Effective mass along ∇z from the ground state's density, in an orthorhombic lattice with space group Pnnn

In the infinite continuum, H = −∇² + (∇²√ρ)/√ρ has ground state √ρ, where

ρ = 1 + 0.3 C₁ − 0.4 C₂ − 0.9 C₃
C₁ = sin x sin z
C₂ = sin y sin z
C₃ = cos x cos y cos z

The coordinates are the phases of the reciprocal basis vectors, in which ∇² = ∂x² + 1.5∂y² + 0.5∂z². For small k along ∇z the lowest band is φ|k|². Bound φ = m/m*, which is also a mean-field condensate's superfluid fraction at this density.

Bounds are rounded outwards (lower ones down, upper ones up). Percentages come from the printed numbers.

For periodic u, the state √ρ exp(iκ(z + u)) has energy κ²J, where J = ⟨ρ|∇(z + u)|²⟩ is a mean over the cell. The best u is exact to order κ², so φ = min J/0.5. Subdividing the cell proves 0.09 ≤ ρ ≤ 1.91, so φ ≥ 0.09. By Cauchy–Schwarz, any conserved current also gives a lower bound. A uniform one gives φ ≥ 1/⟨1/ρ⟩ ≥ 0.78, and straight streamlines (Leggett) the mean of each line's harmonic mean, φ ≥ 0.80. At fixed z, ρ averages to 1, so no u(z) improves on φ ≤ 1.

Any u has a residual r = ∇·ρ∇(z + u), and correcting it would lower J by exactly ⟨r (−∇·ρ∇)⁻¹ r⟩. Replacing ρ there by its extremes puts the minimum between J − R/0.09 and J − R/1.91, where R = ⟨r (−∇²)⁻¹ r⟩. These twelve waves are needed, with −∇²f = tf:

wave | t | mean square
f₁ = sin x cos z | 1.5 | 1/4
f₂ = sin y cos z | 2 | 1/4
f₃ = cos x cos y sin z | 3 | 1/8
f₄ = sin 2z | 2 | 1/2
f₅ = sin x sin y sin 2z | 4.5 | 1/8
f₆ = sin 2x cos y | 5.5 | 1/4
f₇ = cos 2x sin 2z | 6 | 1/4
f₈ = cos x sin 2y | 7 | 1/4
f₉ = sin 2x cos y cos 2z | 7.5 | 1/8
f₁₀ = cos 2y sin 2z | 8 | 1/4
f₁₁ = cos x sin 2y cos 2z | 9 | 1/8
f₁₂ = cos 2x cos 2y sin 2z | 12 | 1/8

∇z·∇C₁ = 0.5 f₁, ∇z·∇C₂ = 0.5 f₂ and ∇z·∇C₃ = −0.5 f₃. So u = 0 has r = 0.15 f₁ − 0.2 f₂ + 0.45 f₃ and R = 0.15²×(1/4)/1.5 + 0.2²×(1/4)/2 + 0.45²×(1/8)/3 ≈ 0.017188, giving 0.618 ≤ φ ≤ 0.983, which gains nothing from below. Next vary u in f₁, f₂ and f₃.

−∇·(C₁∇f₁) = (1/4) f₄ − (3/4) f₇
−∇·(C₂∇f₁) = f₅
−∇·(C₃∇f₁) = (1/2) f₆ + (3/4) f₉
−∇·(C₁∇f₂) = (5/4) f₅
−∇·(C₂∇f₂) = (1/4) f₄ − f₁₀
−∇·(C₃∇f₂) = (3/4) f₈ + f₁₁
−∇·(C₁∇f₃) = (7/8) f₆ − (9/8) f₉
−∇·(C₂∇f₃) = f₈ − (5/4) f₁₁
−∇·(C₃∇f₃) = (1/8) f₄ + (3/8) f₇ + (1/2) f₁₀ + (3/4) f₁₂

With coefficients c₁, c₂ and c₃, J = 0.5 − 0.075 c₁ + 0.1 c₂ − 0.1125 c₃ + 0.375 c₁² + 0.5 c₂² + 0.375 c₃². Near its minimum, u = 0.1 f₁ − 0.1 f₂ + 0.15 f₃ has J ≈ 0.4828 and
r = −0.000625 f₄ + 0.0775 f₅ + 0.005625 f₆ + 0.073125 f₇ − 0.0075 f₈ + 0.118125 f₉ + 0.1075 f₁₀ − 0.165 f₁₁ + 0.10125 f₁₂.
Then R ≈ 0.00147 (its largest parts being 26% from f₁₁, 25% from f₁₀ and 16% from f₉), so 0.932 ≤ φ ≤ 0.965. The best u has the symmetry of ∇z·∇ρ, and all such waves up to a cutoff give:

symmetrized waves in u | J/0.5 ≤ | φ ≥ | φ ≤ | width/(1 − φ) | time
4 with t ≤ 3 | 0.966 | 0.932 | 0.965 | 86% | 2 ms
10 with t ≤ 6 | 0.965 | 0.939 | 0.964 | 65% | 2 ms
22 with t ≤ 11 | 0.9626 | 0.9564 | 0.9623 | 15% | 1 ms
50 with t ≤ 18 | 0.9621 | 0.9599 | 0.9620 | 5.5% | 2 ms
112 with t ≤ 32.5 | 0.96182 | 0.96148 | 0.96181 | 0.86% | 3 ms
248 with t ≤ 55 | 0.961776 | 0.961732 | 0.961774 | 0.11% | 6 ms
547 with t ≤ 94 | 0.9617692 | 0.9617635 | 0.9617690 | 0.014% | 20 ms

So 1.0397507 ≤ m*/m ≤ 1.0397567. Second order in ρ − 1 gives 1 − 0.017188/0.5, which is provably too high, by about 10% of 1 − φ. Along ∇x, φ lies in [0.9462, 0.9463], so that direction is heavier. Along ∇y, φ lies in [0.9096, 0.9098], so that direction is heavier.

Changing the modulation gives:

ρ | second order | certified φ
1 + 0.15 C₁ − 0.2 C₂ − 0.45 C₃ | 0.9914 | [0.9912, 0.9913]
1 − 0.4 C₂ − 0.9 C₃ | 0.9731 | [0.9706, 0.9707]
1 + 0.3 C₁ − 0.9 C₃ | 0.9756 | [0.9737, 0.9738]
1 + 0.3 C₁ − 0.4 C₂ | 0.9825 | [0.9817, 0.9818]